An electron in a layer with an electric field, a magnetic field and a Robin wall: local-energy bounds

In effective atomic units, H = −½ d²/dz² − 5z + 0.125z² acts in the 1D continuum region 0 < z < 2, with ψ = 0 at z = 0 and ∂ψ/∂z = −ψ at z = 2. The electric force is 5, towards the right wall. A magnetic field B = 0.5 lies in the plane of the walls, and the momentum along them centres its parabola at z = 0. Bound E, the second level, from both sides.

Bounds, including intermediate ones, are rounded outwards (lower ones down, upper ones up). Gaps and shortfalls come from the printed numbers.

Since −5z + 0.125z² ≥ −9.5, and the second level without it is at least 3.234, E ≥ −6.266.

Put z = 2x and write ψ = f(x). On 0 < x < 1,
  Hf = [−f″ − (80x − 4x²)f]/8.
The boundary conditions are f(0) = 0 and f′(1) = −2f(1). Any such f with one simple node and a bounded local energy e = Hf/f is the second eigenfunction of H − e, with eigenvalue 0, so E lies between the extremes of e. The node is put at x = 3/4. For e to stay finite, f needs f″(0) = 0 and f″(3/4) = 0.

Degree 5 allows:
  f = x(3 − 4x)(9 + 12x − x² − 15x³) = 27x − 51x³ − 41x⁴ + 60x⁵,
  f′ = 27 − 153x² − 164x³ + 300x⁴,
  f″ = −306x − 492x² + 1200x³,
  8·Hf = 306x − 1668x² − 1092x³ + 4080x⁴ + 3076x⁵ − 4964x⁶ + 240x⁷,
  e = (51 − 210x − 462x² + 64x³ + 598x⁴ − 30x⁵)/(36 + 48x − 4x² − 60x³).
Expand both polynomials in x^j(1 − x)^(5 − j):
j | numerator | denominator | ratio
0 | 51 | 36 | 1.42
1 | 45 | 228 | 0.20
2 | −792 | 548 | −1.45
3 | −2072 | 576 | −3.60
4 | −1245 | 240 | −5.19
5 | 11 | 20 | 0.55
The denominators are positive, so f has no other zero and e is a weighted mean of the ratios. Rows 4 and 0 prove −5.19 ≤ E ≤ 1.42. Subdivision sharpens that to −3.55 ≤ E ≤ 1.42, with e least near x = 0.77.

Degree 9 does better:
  f = x(3 − 4x)(9 + 12x + 36x² − 19x³ + 53x⁴ − 258x⁵ + 230x⁶ − 55x⁷) = 27x + 60x³ − 201x⁴ + 235x⁵ − 986x⁶ + 1722x⁷ − 1085x⁸ + 220x⁹,
  f′ = 27 + 180x² − 804x³ + 1175x⁴ − 5916x⁵ + 12054x⁶ − 8680x⁷ + 1980x⁸,
  f″ = 360x − 2412x² + 4700x³ − 29580x⁴ + 72324x⁵ − 60760x⁶ + 15840x⁷,
  8·Hf = −360x + 252x² − 4592x³ + 24780x⁴ − 56004x⁵ + 41156x⁶ + 63980x⁷ − 141704x⁸ + 93688x⁹ − 21940x¹⁰ + 880x¹¹,
  e = (−30 − 19x − 408x² + 1521x³ − 2639x⁴ − 89x⁵ + 5213x⁶ − 4858x⁷ + 1330x⁸ − 55x⁹)/(18 + 24x + 72x² − 38x³ + 106x⁴ − 516x⁵ + 460x⁶ − 110x⁷).
Expand both polynomials in x^j(1 − x)^(9 − j):
j | numerator | denominator | ratio
0 | −30 | 18 | −1.667
1 | −289 | 186 | −1.554
2 | −1640 | 912 | −1.798
3 | −4387 | 2650 | −1.655
4 | −6925 | 5002 | −1.384
5 | −9859 | 5912 | −1.668
6 | −8977 | 4072 | −2.205
7 | −3508 | 1496 | −2.345
8 | −450 | 256 | −1.758
9 | −34 | 16 | −2.125
Rows 7 and 4 prove −2.345 ≤ E ≤ −1.384. Subdivision sharpens that to −2.125 ≤ E ≤ −1.639, with e least at x = 1.

The next level is Δ ≈ 5.18 higher. Polynomials that share a numerical solution's node, near x = 0.7554, are fitted to flatten e about its energy. Checked exactly, they give:
degree | lower | upper | gap/Δ | seconds
7 | −2.25 | −1.36 | 0.17 | 0.01
9 | −1.87 | −1.73 | 0.027 | 0.02
11 | −1.7967 | −1.7883 | 0.0016 | 0.02
13 | −1.79238 | −1.79227 | 2.1e-5 | 0.04
16 | −1.7923239 | −1.7923224 | 2.9e-7 | 0.05

At E ≈ −1.792 the eigenfunction's series begins x + 2.39x³ − 6.67x⁴ + 1.91x⁵, and f/27 begins x + 2.22x³ − 7.44x⁴ + 8.70x⁵. The printed f of degree 9 has ⟨z⟩ ≈ 1.049, against 1.057 for the eigenfunction (both uncertified). Its bounds are 0.094 Δ apart, while its mean energy is only 2.9e-4 Δ above E (from unrounded values). With the node held at 3/4, the fit of degree 16 gives only −2.13 ≤ E ≤ −1.69, a gap of 0.085 Δ. The comparison bound falls short of the best upper bound by 0.86 Δ (potential's minimum).

Local-energy bounds on the same level with ∂ψ/∂z = −σψ at z = 2:
σ | lower | upper
0 | −2.1531 | −2.1530
0.5 | −1.9691 | −1.9690
5 | −0.8432 | −0.8431
∞ (ψ = 0) | 0.2561 | 0.2562
The level crosses zero between σ = 5 and ∞.